CH₂⁷⁺ as an equilateral triangle: a lower bound from the local energy, built term by term

An electron moves around these fixed nuclei, with positions (x, y, z) in bohr:
  1: charge 6 at (0.003, 0, 0)
  2: charge 1 at (−0.343, 0.2, 0)
  3: charge 1 at (−0.343, −0.2, 0)
E is the ground-state energy. In atomic units, without the constant repulsion between the nuclei, H = −∇²/2 + V, where V is the sum over the nuclei of −(charge)/(distance from the nucleus). Write Δ for ∇².
A variational calculation with many Gaussians gives E ≈ −23.001 (computed). The task is to prove a lower bound without a basis set.

Terms that are alike share a coefficient, and are written as sums:
  Σ is over all the nuclei
  Σ_A is over nucleus 1
  Σ_B is over nuclei 2 and 3
  Σ_K is over the pairs (1, 2) and (1, 3), 0.40 apart
  Σ_L is over the pair (2, 3), 0.40 apart
  Σ_T is over the triple (1, 2, 3)
Inside a sum, a, b and d are the electron's distances from the first, second and third nucleus. So |∇a| = 1 and Δa = 2/a, and c = ∇a·∇b is the cosine of the angle between the directions to the two nuclei. Also r² = x² + y² + z².

The local energy of φ = exp(−S) is
  W = Hφ/φ = V + ΔS/2 − |∇S|²/2.
For any state ψ, integration by parts gives ⟨ψ|H − W|ψ⟩ = ∫|∇ψ − ψ∇φ/φ|²/2 ≥ 0, so E ≥ inf W (Barta's inequality). Here S must be finite inside the region. It may have cusps, but no kink across a surface, which would add a delta function to W. W is concave in the coefficients of S, so optimizing them is a convex problem with one constraint for each configuration, and only a few constraints are active. Adding a multiple of f to S changes W at the rate Δf/2 − ∇S·∇f. It can raise the best bound by at most its coefficient times the sum of these rates, weighted by the active constraints' Lagrange multipliers. Limits are for ε → 0⁺. Where W diverges, the constraint is that its leading coefficient is not negative, and the rates are those of that coefficient. The rates use the printed coefficients. Multipliers and optimized values are only computed. The multipliers add up to 1, apart from those where W diverges, and negligible ones are left out. “Proved” means that W ≥ the bound was verified for all configurations by interval arithmetic on boxes, with 1/r as a coordinate far away, and with each pole bounded through its coefficient. Proved bounds are rounded down, and the gaps and their percentages come from the bounds and E as printed.

Start with S = α Σ_A(a) + β Σ_B(a), a product of orbitals on all the nuclei. W's poles at the nuclei must not be negative, so α ≥ 6 and β ≥ 1. But far away all the ∇a are parallel, so |∇S|² tends to at least 64, and the best bound is only −32. S needs each cusp only near its own nucleus.

Each new term comes from a scan of simple ones, with additive constants sized from the variational calculation. Every candidate in turn is added, with all the coefficients roughly optimized, and one is picked by how close its bound comes to the computed E, with a penalty for a long formula. The other candidates shown are sampled afterwards, favouring those that gain, but leaving out any that beat it or nearly tie. Pairs of the candidates shown are tried too, though some may be skipped. A pair is kept only if it looks clearly better than those tried that include the term picked and have no tiny coefficient. The search also tries dropping a term that it added earlier, or changing any additive constant in it. These tries are reported only when they are adopted.

Round 1. About 170 candidates are tried for a term γf, including these:
  f = Σ_T(1/(a + b + d)).
  f = ln(2 Σ_A(exp(−8a)) + Σ_B(exp(−8a))).
  f = ln(Σ(exp(−3a))), for which, with m for the sum, ∇m = Σ((−3 exp(−3a))∇a), Δm = Σ((9 − 6/a) exp(−3a)) and Δf = Δm/m − |∇m|²/m².
  f = ln(5 Σ_A(exp(−5a)) + Σ_B(exp(−5a))).
  f = Σ_K(ln(0.1 + ab)), Δf = Σ_K(2a/(b(0.1 + ab)) + 2b/(a(0.1 + ab)) + 2c/(0.1 + ab) − a²/(0.1 + ab)² − b²/(0.1 + ab)² − 2abc/(0.1 + ab)²).
  f = Σ_L((a − b)²/(a + b)²), Δf = Σ_L(4(a − b)/(a(a + b)²) − 4(a − b)/(b(a + b)²) + 4(1 − c)/(a + b)² − 4(a − b)²/(a(a + b)³) − 4(a − b)²/(b(a + b)³) + 12(1 + c)(a − b)²/(a + b)⁴).
With all the coefficients optimized again:
  f | best γ | bound
  Σ_T(1/(a + b + d)) | −0.071 | −30.5
  ln(2 Σ_A(exp(−8a)) + Σ_B(exp(−8a))) | −0.19 | −23.9
  ln(Σ(exp(−3a))) | −0.69 | −23.9
  ln(5 Σ_A(exp(−5a)) + Σ_B(exp(−5a))) | −0.40 | −23.5
  Σ_K(ln(0.1 + ab)) | 0.24 | −25.0
  Σ_L((a − b)²/(a + b)²) | −0.030 | −29.6
Keep ln(5 Σ_A(exp(−5a)) + Σ_B(exp(−5a))), so that S = α Σ_A(a) + β Σ_B(a) + γ ln(5 Σ_A(exp(−5a)) + Σ_B(exp(−5a))).
With γ = −0.41, β = 0.15 and α = 4.1, E ≥ −23.49 is proved, which leaves a gap of 0.49 to the computed E.
At the optimum, the active constraints are:
  (1) (−0.21, 0, 0.19), 0.29 from nucleus 1: multiplier 0.62
  (2) (0.1, 0, 0), 0.097 from nucleus 1: multiplier 0.36
  (3) (−0.45, 0, 0), 0.23 from nuclei 2 and 3: multiplier 0.02

Round 2. About 160 candidates are tried for a term δf, including these:
  f = Σ_K(ln(0.1 + ab)).
  f = ln(2 Σ_A(exp(−12a)) + Σ_B(exp(−12a))).
  f = Σ_L((a − b)⁴), Δf = Σ_L(8(a − b)³/a − 8(a − b)³/b + 24(1 − c)(a − b)²).
  f = Σ_K(ab/(0.5 + a + b)), Δf = Σ_K(2a/(b(0.5 + a + b)) + 2b/(a(0.5 + a + b)) + 2c/(0.5 + a + b) − 2a(2 + c)/(0.5 + a + b)² − 2b(2 + c)/(0.5 + a + b)² + 4ab(1 + c)/(0.5 + a + b)³).
  f = ln(1.5 Σ_A(exp(−12a)) + Σ_B(exp(−12a))).
  f = x/(0.05 + r²)², Δf = 24r²x/(0.05 + r²)⁴ − 20x/(0.05 + r²)³.
With all the coefficients optimized again:
  f | rates at (1), (2), (3) | weighted sum | best δ | bound
  Σ_K(ln(0.1 + ab)) | −4.6, 18, −4.0 | 3.5 | 0.031 | −23.42
  ln(2 Σ_A(exp(−12a)) + Σ_B(exp(−12a))) | 41, −46, 37 | 9.6 | 0.018 | −23.35
  Σ_L((a − b)⁴) | 0, 0, 0 | 0 | no gain (meaning under about 1% of what is left to gain)
  Σ_K(ab/(0.5 + a + b)) | −0.67, 2.9, −0.026 | 0.63 | 0.45 | −23.31
  ln(1.5 Σ_A(exp(−12a)) + Σ_B(exp(−12a))) | 40, −45, 37 | 9.3 | 0.017 | −23.36
  x/(0.05 + r²)² | −140, −4300, −190 | −1600 | −0.00021 | −23.26
Keep x/(0.05 + r²)², so that S = α Σ_A(a) + β Σ_B(a) + γ ln(5 Σ_A(exp(−5a)) + Σ_B(exp(−5a))) + δx/(0.05 + r²)².
With δ = −0.00021, γ = −0.4, β = 0.177 and α = 4.11, E ≥ −23.28 is proved, which leaves a gap of 0.28.
At the optimum, the active constraints are:
  (1) (−0.084, 0, 0.177), 0.20 from nucleus 1: multiplier 0.59
  (2) (0.213, 0, 0), 0.21 from nucleus 1: multiplier 0.23
  (3) (−0.48, 0, 0), 0.24 from nuclei 2 and 3: multiplier 0.16
  (4) (0.017, 0, 0), 0.014 from nucleus 1: multiplier 0.02

Round 3. About 160 candidates are tried for a term ηf, including these:
  f = Σ_L((a − b)²/(a + b)²).
  f = Σ_L(1/(a + b)), Δf = Σ_L(−2/(a(a + b)²) − 2/(b(a + b)²) + 4(1 + c)/(a + b)³).
  f = 1/Σ(a), for which, with m for the sum, ∇m = Σ((1)∇a), Δm = Σ(2/a) and Δf = 2|∇m|²/m³ − Δm/m².
  f = ln(2 Σ_A(exp(−6a)) + Σ_B(exp(−6a))).
  f = Σ_B(a²/(0.2 + a)), Δf = Σ_B(6/(0.2 + a) − 6a/(0.2 + a)² + 2a²/(0.2 + a)³).
  f = (x³ − 3xy²)/(0.01 + r²)², Δf = −36x³/(0.01 + r²)³ + 108xy²/(0.01 + r²)³ + 24r²x³/(0.01 + r²)⁴ − 72r²xy²/(0.01 + r²)⁴.
  f = ln(2 Σ_A(exp(−8a)) + Σ_B(exp(−8a))).
With all the coefficients optimized again:
  f | rates at (1), (2), (3), (4) | weighted sum | best η | bound
  Σ_L((a − b)²/(a + b)²) | 2.1, 0.33, 12, 1.4 | 3.3 | 0.020 | −23.230
  Σ_L(1/(a + b)) | 1.3, 8.4, 4.0, 15 | 3.6 | 0.0033 | −23.256
  1/Σ(a) | 2.6, 8.5, 7.2, −71 | 3.2 | 0.0085 | −23.249
  ln(2 Σ_A(exp(−6a)) + Σ_B(exp(−6a))) | 7.7, 12, 11, −360 | 1.9 | 0.037 | −23.246
  Σ_B(a²/(0.2 + a)) | 3.16, −8.05, 2.27, −5.19 | 0.27 | 0.19 | −23.229
  (x³ − 3xy²)/(0.01 + r²)² | 40, −440, 32, −130 | −75 | no gain
  ln(2 Σ_A(exp(−8a)) + Σ_B(exp(−8a))) | 12, 15, 18, −500 | 3.4 | 0.052 | −23.196
Keep ln(2 Σ_A(exp(−8a)) + Σ_B(exp(−8a))), so that S = α Σ_A(a) + β Σ_B(a) + γ ln(5 Σ_A(exp(−5a)) + Σ_B(exp(−5a))) + δx/(0.05 + r²)² + η ln(2 Σ_A(exp(−8a)) + Σ_B(exp(−8a))).
With η = 0.05, δ = −0.0002, γ = −0.51, β = 0.162 and α = 3.971, E ≥ −23.2 is proved, which leaves a gap of 0.20.
At the optimum, the active constraints are:
  (1) (−0.28, 0.06, 0.2), 0.25 from nucleus 2: multiplier 0.36
  (2) (−0.037, 0, 0.126), 0.13 from nucleus 1: multiplier 0.34
  (3) (0.21, 0, 0), 0.21 from nucleus 1: multiplier 0.28
  (4) (0.019, 0, 0), 0.016 from nucleus 1: multiplier 0.02

Round 4. About 150 candidates are tried for a term ζf, including these:
  f = Σ_K(ab/(0.5 + a + b)).
  f = Σ_K(a/(0.5 + b)), Δf = Σ_K(2/(a(0.5 + b)) − 2a/(b(0.5 + b)²) − 2c/(0.5 + b)² + 2a/(0.5 + b)³).
  f = Σ_B(√(0.01 + a²)), Δf = Σ_B(3/√(0.01 + a²) − a²/((0.01 + a²)√(0.01 + a²))).
  f = Σ_K(ln(0.1 + ab)).
  f = Σ_K((a − b)²/(a + b)²), Δf = Σ_K(4(a − b)/(a(a + b)²) − 4(a − b)/(b(a + b)²) + 4(1 − c)/(a + b)² − 4(a − b)²/(a(a + b)³) − 4(a − b)²/(b(a + b)³) + 12(1 + c)(a − b)²/(a + b)⁴).
The rates are left out, because not all their weighted sums are reliable.
With all the coefficients optimized again:
  f | best ζ | bound
  Σ_K(ab/(0.5 + a + b)) | 0.075 | −23.185
  Σ_K(a/(0.5 + b)) | −0.094 | −23.145
  Σ_B(√(0.01 + a²)) | 0.21 | −23.174
  Σ_K(ln(0.1 + ab)) | no gain
  Σ_K((a − b)²/(a + b)²) | no gain
Keep Σ_K(a/(0.5 + b)), so that S = α Σ_A(a) + β Σ_B(a) + γ ln(5 Σ_A(exp(−5a)) + Σ_B(exp(−5a))) + δx/(0.05 + r²)² + η ln(2 Σ_A(exp(−8a)) + Σ_B(exp(−8a))) + ζ Σ_K(a/(0.5 + b)).
With ζ = −0.09, η = 0.05, δ = −0.00011, γ = −0.5, β = 0.144 and α = 4.218, E ≥ −23.15 is proved, which leaves a gap of 0.15.
At the optimum, the active constraints are:
  (1) (−0.28, 0.09, 0.29), 0.32 from nucleus 2: multiplier 0.55
  (2) (−0.033, 0.001, 0.128), 0.13 from nucleus 1: multiplier 0.37
  (3) (0.022, 0, 0), 0.019 from nucleus 1: multiplier 0.03
  (4) (−0.67, 0.07, 0), 0.35 from nucleus 2: multiplier 0.03
  (5) (0.21, 0, 0), 0.21 from nucleus 1: multiplier 0.02

Round 5. About 140 candidates are tried for a term κf, including these:
  f = Σ_B(a²/(0.2 + a)).
  f = Σ_K(ln(0.1 + ab)).
  f = z²/√(0.1 + r²), Δf = −7z²/((0.1 + r²)√(0.1 + r²)) + 3r²z²/((0.1 + r²)²√(0.1 + r²)) + 2/√(0.1 + r²).
  f = Σ_B(a²/(0.5 + a)), Δf = Σ_B(6/(0.5 + a) − 6a/(0.5 + a)² + 2a²/(0.5 + a)³).
  f = Σ_K(b/(0.5 + a)), Δf = Σ_K(2/(b(0.5 + a)) − 2b/(a(0.5 + a)²) − 2c/(0.5 + a)² + 2b/(0.5 + a)³).
  f = Σ_K(1/(a² + b²)), Δf = Σ_K(−12/(a² + b²)² + 8a²/(a² + b²)³ + 8b²/(a² + b²)³ + 16abc/(a² + b²)³).
  f = z²/√(0.05 + r²), Δf = −7z²/((0.05 + r²)√(0.05 + r²)) + 3r²z²/((0.05 + r²)²√(0.05 + r²)) + 2/√(0.05 + r²).
With all the coefficients optimized again:
  f | rates at (1), (2), (3), (4), (5) | weighted sum | best κ | bound
  Σ_B(a²/(0.2 + a)) | −0.58, 3.2, −5.3, −4.6, −8.0 | 0.41 | 0.15 | −23.092
  Σ_K(ln(0.1 + ab)) | −15.4, 4.30, 356, −24.3, −20.9 | 2.7 | 0.0027 | −23.140
  z²/√(0.1 + r²) | −3.3, −2.5, 3.2, 1.3, 2.6 | −2.6 | −0.0083 | −23.133
  Σ_B(a²/(0.5 + a)) | −0.034, 2.9, −3.8, −3.1, −6.5 | 0.72 | 0.093 | −23.094
  Σ_K(b/(0.5 + a)) | 1.6, 4.6, −160, −2.9, −9.0 | −2.5 | −0.017 | −23.132
  Σ_K(1/(a² + b²)) | 160, 40, 210, 74, 130 | 110 | 0.00021 | −23.124
  z²/√(0.05 + r²) | −3.5, −4.1, 4.5, 1.4, 3.3 | −3.2 | −0.0065 | −23.133
Keep Σ_B(a²/(0.2 + a)), so that S = α Σ_A(a) + β Σ_B(a) + γ ln(5 Σ_A(exp(−5a)) + Σ_B(exp(−5a))) + δx/(0.05 + r²)² + η ln(2 Σ_A(exp(−8a)) + Σ_B(exp(−8a))) + ζ Σ_K(a/(0.5 + b)) + κ Σ_B(a²/(0.2 + a)).
With κ = 0.15, ζ = −0.106, η = 0.055, δ = −0.00006, γ = −0.511, β = −0.0052 and α = 4.242, E ≥ −23.095 is proved, which leaves a gap of 0.094.

In all, S = 4.242 Σ_A(a) − 0.0052 Σ_B(a) − 0.511 ln(5 Σ_A(exp(−5a)) + Σ_B(exp(−5a))) − 0.00006x/(0.05 + r²)² + 0.055 ln(2 Σ_A(exp(−8a)) + Σ_B(exp(−8a))) − 0.106 Σ_K(a/(0.5 + b)) + 0.15 Σ_B(a²/(0.2 + a))
gives E ≥ −23.095. The gap is 0.41% of the binding energy, −E.